Closed-form bounds for a 16-site piece of the square lattice in the Hubbard model

The sites, with one orbital each, lie on a square grid:

 1   2   3
 4   5   6       7   8
     9  10  11  12  13
    14  15
        16

The 20 nearest-neighbour bonds are 1–2–3, 4–5–6, 7–8, 9–10–11–12–13, 14–15–16, 1–4, 2–5, 3–6, 5–9, 6–10, 7–12, 8–13, 9–14 and 10–15. The Hamiltonian is H = −t Σ hᵢⱼ + U Σ nᵢ↑nᵢ↓, where hᵢⱼ = Σσ (c†ᵢσ cⱼσ + h.c.) hops along a bond. Here t = 1 and U = 2, so energies are in units of t.

We bracket E₀, the lowest energy of this finite lattice model with 16 electrons, from the bond graph and its spectrum. Working figures are rounded, while bounds come from interval arithmetic.

Bounds are rounded outwards (lower ones down, upper ones up), and working figures to the nearest. Gaps and percentages come from the printed bounds.

The graph is bipartite, with the eight sites 1, 3, 5, 8, 10, 12, 14 and 16 on one sublattice and eight on the other, so by Lieb's theorem the ground state has spin 0. Its adjacency matrix A has two zero eigenvalues, and the others are ±x, where y = x² solves y⁷ − 20y⁶ + 145y⁵ − 479y⁴ + 746y³ − 544y² + 165y − 12 = 0. So x = 2.868, 2.202, 1.995, 1.177, 0.886, 0.821 and 0.321. Dropping the repulsion gives E₀ ≥ −2Σx ≥ −20.540.

At half filling the repulsion equals Σ(nᵢ − 1)². Shared equally among each site's bonds, it leaves 20 dimers, whose lowest states are singlets at w/2 − √(w²/4 + 4), with w the mean of 2/degree over the two ends.

degrees | bonds | w | energy ≥
1 and 3 | 1 | 4/3 | −1.4416
2 and 2 | 3 | 1 | −1.5616
2 and 3 | 8 | 5/6 | −1.6263
2 and 4 | 2 | 3/4 | −1.6599
3 and 4 | 6 | 7/12 | −1.7295

These add up to −32.8336, worse than dropping the repulsion. Give each site all of its repulsion and half of each hop. Its d neighbours act as one orbital with hopping √d/2, so that star's lowest energy is 0.5 − √(0.25 + d). With one of degree 1, eight of degree 2, five of degree 3 and two of degree 4, E₀ ≥ −0.6181 − 8×1.0000 − 5×1.3028 − 2×1.5616 = −18.2553.

Langer and Mattis's bound splits H − 8 by spin, into two copies of Tσ + 0.5Σsᵢ(nᵢσ − ½), where Tσ is one spin's hopping and sᵢ = 2nᵢ,−σ − 1 = ±1 is conserved. With s the diagonal matrix of those signs, each is at least −½tr√(A² + 0.25 − 0.5(As + sA)). Changing sign on one sublattice reverses only the last term, so by concavity it can be dropped:
E₀ ≥ 8 − tr√(A² + 0.25) ≈ 8 − 2(2.911 + 2.258 + 2.057 + 1.279 + 1.017 + 0.961 + 0.594) − 2×0.5 = −15.154, and the certified bound is E₀ ≥ −15.155.

For upper bounds, let the two spins fill the negative levels of −A with opposite staggered potentials ±Δ. At Δ = 0.5, with ω = √(x² + Δ²), each eigenvalue ±x contributes −x²/ω to the hopping energy and Δ/ω to the total staggered moment.

x | eigenvalues | ω | x²/ω | Δ/ω
2.868 | 2 | 2.911 | 2.826 | 0.172
2.202 | 2 | 2.258 | 2.147 | 0.221
1.995 | 2 | 2.057 | 1.935 | 0.243
1.177 | 2 | 1.279 | 1.083 | 0.391
0.886 | 2 | 1.017 | 0.772 | 0.492
0.821 | 2 | 0.961 | 0.701 | 0.520
0.321 | 2 | 0.594 | 0.173 | 0.842
0.000 | 2 | 0.500 | 0.000 | 1.000

The hopping energy is −19.274, and the moment per site is m = 0.4851. Each site's double occupancy is (1 − mᵢ²)/4, and uneven moments only lower the total, so this spin-density wave's repulsion is at most 8(1 − m²) ≈ 6.117, and E₀ ≤ −13.156. A self-consistent unrestricted determinant reaches −13.222, with |n↑ − n↓| = 0.65 (7, 13), 0.59 (16), 0.54 (8), 0.48 (14), 0.47 (4), 0.46 (1), 0.43 (2), 0.41 (12), 0.39 (3, 5), 0.38 (9), 0.37 (6, 11), 0.35 (10) and 0.30 (15) on the sites in brackets.

A product of singlets puts the two-electron ground state on 1–4, 2–5, 3–6, 7–12, 8–13, 9–14, 10–11 and 15–16 (1 − √5 = −1.2361 each). The other 12 bonds average to zero, so E₀ ≤ −9.888.

With the unrestricted determinant, −15.155 ≤ E₀ ≤ −13.222, a gap of 15% of that state's binding energy from separate sites. Redoing the closed-form constructions at other U gives:

U | E₀ ≥ | ≤ spin-density wave | ≤ product of singlets | gap to the best of these
0.5 | −18.907 | −18.579 | −14.124 | 1.8%
1 | −17.489 | −16.656 | −12.492 | 5.0%
4 | −11.824 | −8.582 | −6.627 | 38%
8 | −7.983 | −4.783 | −3.777 | 67%
16 | −4.641 | −2.471 | −1.969 | 88%